Consistent marginals for the XY chain in a transverse field

Each site n ∈ ℤ has a spin ½, with Pauli matrices Xₙ, Yₙ, Zₙ, and

H = Σₙ [−XₙXₙ₊₁ − 0.5 (YₙYₙ₊₁ + Zₙ)].

Bound the ground-state energy per site, e, by requiring a cluster's density matrix to look translation invariant.

Gaps and percentages come from the printed, rounded numbers, unless stated otherwise.

On sites 1, 2, 3, sharing each term equally among its copies gives

K = −(1/2) (X₁X₂ + X₂X₃) − (1/4) (Y₁Y₂ + Y₂Y₃) − (1/6) (Z₁ + Z₂ + Z₃),

whose translates add up to H. The sectors of K begin at −1.021 for even parity of the number of steps down from all spins up and −1.2634 for odd. The lowest is a root of 36λ³ − 6λ² − 50λ + 19. So e ≥ −1.2634 (bounds are verified and rounded outwards). Averaged over translations, the true state has the same reduced density matrix (marginal) on sites 1, 2 and on 2, 3, and minimizing ⟨K⟩ under that condition raises the bound to −1.2153. To see what matters, each row below requires one more operator to have the same mean on all its copies in the cluster. Each was picked for its gain and simplicity, from up to 13 tried at that step.

operator | copies' means in the previous optimal density matrix | e ≥ | part of the full gain so far
Zₙ | 0.45, 0.01, 0.45 | −1.2153 | 100%

The multipliers of these conditions add terms that cancel between translates. Rounded, they give the certificate

K′ = −0.5 X₁X₂ − 0.5 X₂X₃ − 0.25 Y₁Y₂ − 0.25 Y₂Y₃ − 0.05 Z₁ − 0.4 Z₂ − 0.05 Z₃.

On ↑↑↓, ↑↓↑, ↓↑↑, ↓↓↓ the matrix is [[−0.4, −0.75, 0, −0.25], [−0.75, 0.3, −0.75, 0], [0, −0.75, −0.4, −0.25], [−0.25, 0, −0.25, 0.5]]. The sectors of K′ begin at −1.138 for even parity and −1.215301 for odd. The lowest is a root of 50λ³ − 20λ² − 71λ + 33. So e ≥ −1.21531. The last row's −1.2153 uses the multipliers before rounding, in a separate certificate.

On sites 1…4, equal shares give −1.1682, and equal marginals on 1, 2, 3 and on 2, 3, 4 give −1.1394.

operator | copies' means in the previous optimal density matrix | e ≥ | part of the full gain so far | lost if only this row is dropped (from unrounded values)
YₙYₙ₊₁ | 0.65, 0.19, 0.65 | −1.1513 | 59% | 0.5%
Zₙ | 0.33, 0.12, 0.12, 0.33 | −1.1421 | 91% | 41%
XₙXₙ₊₁ | 0.884, 0.860, 0.884 | −1.1394 | 100% | 9%

Rounded, the multipliers of these conditions give

K″ = −0.22 X₁X₂ − 0.56 X₂X₃ − 0.22 X₃X₄ − 0.16 Y₁Y₂ − 0.18 Y₂Y₃ − 0.16 Y₃Y₄ − 0.07 Z₁ − 0.18 Z₂ − 0.18 Z₃ − 0.07 Z₄.

The sectors of K″ begin at −1.13973 for even parity and −1.13878 for odd. So e ≥ −1.1398. The last row's −1.1394 uses the multipliers before rounding, in a separate certificate.

Matrix-product states of bond dimension χ give e ≤ −1.1129 (χ = 2) and −1.1136 (χ = 4 to 32). The best product state found has −1.0625, so the correlation energy is about 0.0511. The table's three lower bounds impose no condition, equal means for the terms of H, and equal marginals. The gap from the third to −1.1136 is given relative to the correlation energy.

cluster | states | no condition | terms of H | marginals | gap | time
1, 2 | 4 | −1.5 | −1.5 | −1.5 | 756% | 0.01 s
1, 2, 3 | 8 | −1.2634 | −1.2153 | −1.2153 | 199% | 0.02 s
1…4 | 16 | −1.1682 | −1.1394 | −1.1394 | 50% | 0.02 s
1…5 | 32 | −1.175 | −1.139 | −1.139 | 50% | 0.03 s
1…6 | 64 | −1.149 | −1.1219 | −1.1217 | 16% | 0.05 s
1…7 | 128 | −1.143 | −1.1194 | −1.1188 | 10% | 0.5 s

Hence −1.1188 ≤ e ≤ −1.1136. The lower bound comes from the marginals on sites 1…7, by a separate certificate that is not printed. On sites 1…7, operators outside H close 10% of the gap left at −1.1194.

uncertified mean | optimum on 3 spins | on 7 | trial state
XₙXₙ₊₁ | 0.837 | 0.887 | 0.894
YₙYₙ₊₁ | 0.459 | 0.280 | 0.236
Zₙ | 0.297 | 0.185 | 0.202

The optimum has entropy under 0.01 bits on sites 1, 2, 3 but 0.94 on 1, 2, a drop that no translation-invariant state can have. On 1…7 the drop is 0.56 bits.

With coefficient g on O = Zₙ, equal marginals within sites 1…6 and freshly optimized trial states with χ ≤ 16 give:

g | e ≥ | e ≤ | product state | gap | ⟨O⟩ at the optimum | in the trial state
−0.25 | −1.0849 | −1.0759 | −1.0156 | 15% | 0.078 | 0.100
−0.5 | −1.1217 | −1.1136 | −1.0625 | 16% | 0.218 | 0.202
−0.75 | −1.190 | −1.177 | −1.141 | 36% | 0.305 | 0.311
−1 | −1.2752 | −1.2701 | −1.2500 | 25% | 0.409 | 0.431
−1.5 | −1.5707 | −1.5650 | −1.5625 | 228% | 0.857 | 0.831